Li²⁺ in a spherical cavity with a harmonic potential: Temple and Lehmann bounds

In atomic units, H = −½∇² − 3/r + 2r² acts in the 3D continuum region r < 1.5, with ψ = 0 at r = 1.5. Enclose E, the lowest level with ℓ = 2. Levels are counted within that sector.

Bounds, including intermediate ones, are rounded outwards (lower ones down, upper ones up). Gaps and percentages come from the printed numbers.

If E < ρ ≤ E₂, the second level, then (H − E)(H − ρ) ≥ 0. That gives Temple's E ≥ ⟨H⟩ − variance/(ρ − ⟨H⟩) whenever ⟨H⟩ < ρ. The term 2r² is at least 0. Removing the wall at r = 1.5 lowers every level, to the Coulomb level n = 2 + 2 = 4, so E₂ ≥ −3²/(2·4²) ≥ −0.2813. A share 0.16 of the kinetic energy holds −3/r above its level n = 3, −0.5/0.16. The other 0.84 sees the empty cavity, whose second level exceeds 18.38, so E₂ ≥ 0.84·18.38 − 0.5/0.16 ≥ 12.31. The tangent 3/r ≤ (9/8)/r² + 2 turns the empty cavity's Bessel order 5/2 into 2. That function's second positive zero exceeds 8.417, so E₂ ≥ 8.417²/4.5 − 2 ≥ 13.74. Rounding down, take ρ = 13.

Put r = 1.5x and write the radial function as r² f(x). On 0 < x < 1,
  Hf = [−4x f″ − 24f′ − (36 − 81x³)f]/(18x).
The measure is x⁶ dx, and f needs f(1) = 0. The first three basis functions are
  f₁ = 1 − x,  Hf₁ = −(2/3)/x + 2 + (9/2)x² − (9/2)x³
  f₂ = x − x²,  Hf₂ = −(4/3)/x + 10/9 + 2x + (9/2)x³ − (9/2)x⁴
  f₃ = x² − x³,  Hf₃ = −28/9 + (10/3)x + 2x² + (9/2)x⁴ − (9/2)x⁵
i, j | ⟨fᵢ, fⱼ⟩ | ⟨fᵢ, Hfⱼ⟩ | ⟨Hfᵢ, Hfⱼ⟩
1, 1 | 1/252 | 401/13860 | 128339/360360
1, 2 | 1/360 | 629/27720 | 464341/1297296
2, 2 | 1/495 | 7739/405405 | 1101/2860
1, 3 | 1/495 | 703/38610 | 575959/1621620
2, 3 | 1/660 | 52313/3243240 | 3452983/8648640
3, 3 | 1/858 | 1150/81081 | 94382227/220540320

Alone, f₁ has ⟨H⟩ = 401/55 ≈ 7.29 and variance 36.59. Subtracting 36.59/5.71 ≈ 6.41 gives E ≥ 0.88.
The 2×2 secular equation 27027ε² − 731702ε + 3363427 = 0 has roots 5.8691 and 21.204 (rounded up), so E ≤ 5.8691. Lehmann's vector, which maximizes the Temple bound, is near
  f = 5f₁ − 4f₂ = 5 − 9x + 4x²,
  Hf = 2/x + 50/9 − 8x + (45/2)x² − (81/2)x³ + 18x⁴,
with ⟨H⟩ = 196361/33111 ≈ 5.930 and variance 1.355. Subtracting 1.355/7.07 ≈ 0.192 gives E ≥ 5.738.
The 3×3 secular equation ε³ − 66.4689ε² + 1068.02ε − 4163.51 ≈ 0 has roots 5.8250, 16.017 and 44.628 (rounded up), so E ≤ 5.8250. Lehmann's vector is near
  f = 8f₁ − 11f₂ + 4f₃ = 8 − 19x + 15x² − 4x³,
  Hf = (28/3)/x − 26/3 − (26/3)x + 44x² − (171/2)x³ + (135/2)x⁴ − 18x⁵,
with ⟨H⟩ = 19006/3261 ≈ 5.82827 and variance 0.1176. Subtracting 0.1176/7.172 ≈ 0.01640 gives E ≥ 5.8118.

More polynomials close the gap, which is given relative to Δ = E₂ − E ≈ 10.1:
functions | Ritz upper | Temple with Ritz's vector | Lehmann lower | gap/Δ | seconds
1 | 7.3 | 0.8 | 0.8 | 0.64 | 0.001
2 | 5.87 | 5.37 | 5.74 | 0.013 | 0.002
3 | 5.825 | 5.808 | 5.813 | 0.0012 | 0.003
4 | 5.8231 | 5.8137 | 5.8194 | 3.7e-4 | 0.006
6 | 5.822718 | 5.822680 | 5.822701 | 1.7e-6 | 0.008
8 | 5.822716968 | 5.822716917 | 5.822716945 | 2.3e-9 | 0.01

The lower bound that each floor gives, with three functions (the last is min Hψ/ψ for a polynomial with one node):
floor | ρ | Lehmann
free atom | −0.2813 | no bound
shared kinetic energy | 12.31 | 5.8122
inverse-square tangent | 13.74 | 5.8145
local energy | 15.9 | 5.8169
At ρ = 13, raising the lower bound from 5.813 to 5.822716945 closes 81% of the 3-function gap.

Local-energy bounds on the lowest level at four values of ℓ:
ℓ | lower | upper
0 | −3.915 | −3.914
1 | 1.903 | 1.904
2 | 5.822 | 5.823
3 | 9.852 | 9.853
So E lies above the lowest levels of ℓ = 0 and 1, and below every level of ℓ = 3.